Three electrons on a ring with a barrier

Three electrons (ħ = m = 1) move in the continuum on a ring of circumference 10, with −5 ≤ x ≤ 5, in the potential v(x) = 0.5χ[−0.25, 0.25], where χ is 1 on its interval and 0 elsewhere. They have the softened Coulomb repulsion w(r) = 2/√(r² + 0.25) along the chord r = (10/π)|sin(πΔx/10)|. E is the lowest doublet without flux. What does a flux Φ of half a quantum do?

Bounds, including those on w and one-electron levels, are rounded outwards (lower ones down, upper ones up). Gaps come from the printed numbers.

The lowest one-electron levels are:
Φ | orbital | free wavenumber | energy to first order in v | certified at least
0 | 1 | 0 | 0 + 0.025 | 0.017
0 | 2, 3 | ±(1/5)π | 0.197 + 0.025 ± 0.025 | 0.197, 0.244
0 | 4, 5 | ±(2/5)π | 0.790 + 0.025 ± 0.023 | 0.791, 0.838
½ | 1, 2 | ±(1/10)π | 0.049 + 0.025 ± 0.025 | 0.049, 0.089
½ | 3, 4 | ±(3/10)π | 0.444 + 0.025 ± 0.024 | 0.445, 0.492
Dropping w gives E ≥ 2 × 0.017 + 0.197 = 0.231, and w ≥ w(10/π) ≥ 0.620 for each of three pairs raises that to 2.091.

A preliminary trial state gives E ≤ 2.96. Bazley's inequality w ≥ P[P(w + c)⁻¹P]⁻¹P − c holds for any projection P and shift c > 0. If P keeps the orbital products with energy under the cutoff 2.96 + 3c, all others stay at or above 2.96, and a finite matrix gives the bound. Projected singly, the pairs in the orbitals (1,1,2), even or odd under exchange, would trade means for harmonic means:
pair | number | ⟨w⟩ | 1/⟨1/(w + 0.7)⟩ − 0.7
(1,1) even | 1 | 1.327 | 1.058
(1,2) odd | 1.5 | 1.299 − 0.532 ≈ 0.767 | 0.739
(1,2) even | 0.5 | 1.299 + 0.532 ≈ 1.831 | 1.488
First order is about 0.231 + 1.327 + 1.5 × 0.767 + 0.5 × 1.831 ≈ 3.624. The cutoff 5.06 keeps 170 doublets and gives 2.955. The best trial state's main configurations in the first eight orbitals have these uncertified weights.
orbitals | energy | in that matrix's lowest state | in the best trial state
(1,1,2) | 2 × 0.017 + 0.197 = 0.231 | 0.5947 | 0.5938
(2,3,3) | 0.197 + 2 × 0.244 = 0.685 | 0.1810 | 0.1807
(1,2,5) | 0.017 + 0.197 + 0.838 = 1.052 | 0.0742 | 0.0743
(1,3,4) | 0.017 + 0.244 + 0.791 = 1.052 | 0.0731 | 0.0733
(1,2,3) | 0.017 + 0.197 + 0.244 = 0.458 | 0.0330 | 0.0330
(3,4,5) | 0.244 + 0.791 + 0.838 = 1.873 | 0.0103 | 0.0105
(1,1,4) | 2 × 0.017 + 0.791 = 0.825 | 0.0081 | 0.0081
all others | – | 0.0256 | 0.0263

Rayleigh–Ritz gives upper bounds, and gaps are relative to w's effect, 2.73.
c | cutoff | states | lower | upper | gap | time
0.7 | 5.06 | 170 | 2.95574 | 2.95673 | 0.036% | 0.14 s
2 | 8.96 | 422 | 2.95623 | 2.95650 | 0.0099% | 0.31 s
5 | 17.96 | 1228 | 2.956390 | 2.956425 | 0.0013% | 1.9 s
At the fixed cutoff 8.96, c = 0.1 gives 2.95599, c = 1 gives 2.95615, c = 2 gives 2.95623 and c = 2.2 gives only the omitted states' 8.96 − 3 × 2.2 = 2.36. Altogether 2.956390 ≤ E ≤ 2.956425.

The same method encloses the other states.
state | bound without w | main orbitals and weight | lower | upper | minus E
lowest quartet at Φ = 0 | 0.458 | (1,2,3), 96% | 2.9197818 | 2.9197910 | [−0.0366432, −0.0365990]
lowest doublet at Φ = ½ | 0.187 | (1,1,2), 58% | 2.910723 | 2.910760 | [−0.045702, −0.045630]
lowest quartet at Φ = ½ | 0.583 | (1,2,3), 96% | 3.0368243 | 3.0368312 | [0.0803993, 0.0804412]
The flux lowers the ground state by between 0.0090218 and 0.0090680. The ground state is a quartet at Φ = 0 and a doublet at Φ = ½.

Other repulsions give:
w | ground state at Φ = 0 | at Φ = ½ | shift
0.2/√(r² + 0.25) | doublet [0.55999, 0.56009] | doublet [0.51671, 0.51681] | [−0.04338, −0.04318]
0.5/√(r² + 0.25) | doublet [1.01075, 1.01102] | doublet [0.96771, 0.96799] | [−0.04331, −0.04276]
1/√(r² + 0.25) | doublet [1.69586, 1.69610] | doublet [1.65164, 1.65188] | [−0.04446, −0.04398]
3/√(r² + 0.25) | quartet [4.11039, 4.11045] | doublet [4.11548, 4.11562] | [0.00503, 0.00523]